Ground-state phase diagram of the Ising model on the square lattice

The infinite square lattice consists of the integer points (x, y), with metric R² = x² + y². Each site has a spin σ = ±1, and H = Σ J σᵢσⱼ − Σ h σᵢ, counting each pair once, with couplings labelled by symmetry class.

class | R² | example | pairs per site
1 | 1 | (0,0) to (1,0) | 2
4 | 5 | (0,0) to (2,1) | 4

Bound the ground-state energy per site, E₀, for all real J₁, J₄ and h.

With spatial averages M = ⟨σ⟩ and C = ⟨σᵢσⱼ⟩, the energy per site is E = −hM + 2J₁C₁ + 4J₄C₄. An inequality that holds in every state of a small cluster can be averaged over all the cluster's symmetry images. That makes it a linear constraint on these moments in any configuration, periodic or not. Below, a, b, c, … are the values on a cluster's sites, in order, and brackets give the classes of their pairs. A star marks the image under reversal of all spins.

On the pair a (0,0), b (2,1) [in class 4], L₁ = ⟨(1−a)(1−b)⟩ = 1 − 2M + C₄ ≥ 0.
On (0,0), (1,0) [in class 1], L₂ = ⟨(1−a)(1−b)⟩ = 1 − 2M + C₁ ≥ 0.
On the 4-site cluster a (−1,−1), b (0,0), c (1,0), d (0,1) [bc, bd in class 1; ab, cd in a further class 2, with R² = 2; ac, ad in 4], ⟨(a−b+c+d−1)²⟩ = 5 − 4M − 4C₁ + 4C₄ ≥ 1, as the sum is odd, so L₃ = 1 − M − C₁ + C₄ ≥ 0.
On the sites of L₃, ⟨(b+c+d−a−1)²⟩ = 5 − 4M + 4C₁ − 4C₄ ≥ 1, so L₄ = 1 − M + C₁ − C₄ ≥ 0.
On the parallelogram a (1,1), b (−1,0), c (0,0), d (0,1) [bc, cd, da in 1; ab in 4], one of a ≠ b, b = c, c = d, d = a must fail. Their failure rates obey (1 + C₄)/2 + 3(1 − C₁)/2 ≥ 1, or L₅ = 2 − 3C₁ + C₄ ≥ 0.
On a (0,1), b (0,0), c (1,2), d (2,0) [ab in 1; bc, cd, da in 4], one of a ≠ b, b = c, c = d, d = a must fail. Their failure rates obey (1 + C₁)/2 + 3(1 − C₄)/2 ≥ 1, or L₆ = 2 + C₁ − 3C₄ ≥ 0.
On (0,0), (1,0), (3,1) [ab in 1; bc in 4; ac in a further class 7, with R² = 10], (b+c−a)² ≥ 1 gives 1 − C₁ + C₄ − C₇ ≥ 0. On the square a (1,−1), b (−1,0), c (2,1), d (0,2) [ab, ac, bd, cd in 4; ad, bc in 7], ⟨(a+b+c+d−1)²⟩ = 5 − 8M + 8C₄ + 4C₇ ≥ 1, so 1 − 2M + 2C₄ + C₇ ≥ 0. Adding these two cancels C₇ and leaves L₇ = 2 − 2M − C₁ + 3C₄ ≥ 0.
On a (0,0), b (1,0), c (2,0), d (0,1), e (1,1), add these lines, whose means follow the arrows:
  −(a + b + d + e) → −4M
  2bc + ab + ad + be + de → 6C₁
  −2cd → −2C₄
  ae − bd → 0, in class 2
Over 2⁵ states the least sum is −4, so L₈ = 2 − 2M + 3C₁ − C₄ ≥ 0.

These and their starred images enclose a polytope with 9 vertices, listed here up to reversal. As E is linear, its least value at a vertex bounds E₀ from below.

vertex | k with Lₖ = 0 | M | C₁ | C₄ | E
I | 1, 2, 3, 4, 5, 6 | 1 | 1 | 1 | 2J₁ + 4J₄ − h
II | 1, 1*, 2, 2*, 7, 7*, 8, 8* | 0 | −1 | −1 | −2J₁ − 4J₄
III | 1, 3, 7 | 1/3 | 1/3 | −1/3 | (2J₁ − 4J₄ − h)/3
IV | 2, 4, 8 | 1/3 | −1/3 | 1/3 | (4J₄ − 2J₁ − h)/3
V | 3, 3*, 5, 7, 7* | 0 | 1/2 | −1/2 | J₁ − 2J₄
VI | 4, 4*, 6, 8, 8* | 0 | −1/2 | 1/2 | 2J₄ − J₁

Periodic structures realize these:
I: σ = +1 everywhere.
II: σ = −1 only where x + y ≡ 0 mod 2 (2-site √2×√2 cell).
III: σ = −1 only where y ≡ 0 mod 3 (3-site cell).
IV: σ = −1 only where x − y ≡ 0 mod 3 (3-site cell).
V: σ = −1 only where y ≡ 0, 1 mod 4 (4-site cell).
VI: σ = −1 only where 2x + y ≡ 0, 1 mod 4 (4-site cell).

As all 9 are realized, the bound is always exact. A realized vertex is a ground state wherever no adjacent vertex (in brackets) is lower:
I: h ≥ 0 (I*), h ≥ 4J₁ + 8J₄ (II), h ≥ 2J₁ + 8J₄ (III), h ≥ 4J₁ + 4J₄ (IV), h ≥ J₁ + 6J₄ (V), h ≥ 3J₁ + 2J₄ (VI).
II: 4J₁ + 8J₄ ≥ h (I), 4J₁ + 8J₄ + h ≥ 0 (I*), 8J₁ + 8J₄ ≥ h (III), 8J₁ + 8J₄ + h ≥ 0 (III*), 4J₁ + 16J₄ ≥ h (IV), 4J₁ + 16J₄ + h ≥ 0 (IV*), 3J₁ + 2J₄ ≥ 0 (V), J₁ + 6J₄ ≥ 0 (VI).
III: 2J₁ + 8J₄ ≥ h (I), h ≥ 8J₁ + 8J₄ (II), J₁ + h ≥ 2J₄ (V).
IV: 4J₁ + 4J₄ ≥ h (I), h ≥ 4J₁ + 16J₄ (II), 2J₄ + h ≥ J₁ (VI).
V: J₁ + 6J₄ ≥ h (I), J₁ + 6J₄ + h ≥ 0 (I*), 3J₁ + 2J₄ ≤ 0 (II), 2J₄ ≥ J₁ + h (III), 2J₄ + h ≥ J₁ (III*).
VI: 3J₁ + 2J₄ ≥ h (I), 3J₁ + 2J₄ + h ≥ 0 (I*), J₁ + 6J₄ ≤ 0 (II), J₁ ≥ 2J₄ + h (IV), J₁ + h ≥ 2J₄ (IV*).

The last table starts from the box in which each moment has its own range, and admits the Lₖ by cluster size. It counts the region's vertices and those that a structure realizes. The searches whose results were kept took 0.1 s, with candidate clusters and inequalities already listed.

inequalities | vertices | realized | relative volume
none | 8 | 2 | 5.14
up to 2 sites | 5 | 3 | 1.71
up to 4 sites | 8 | 7 | 1.04
up to 5 sites | 9 | 9 | 1.00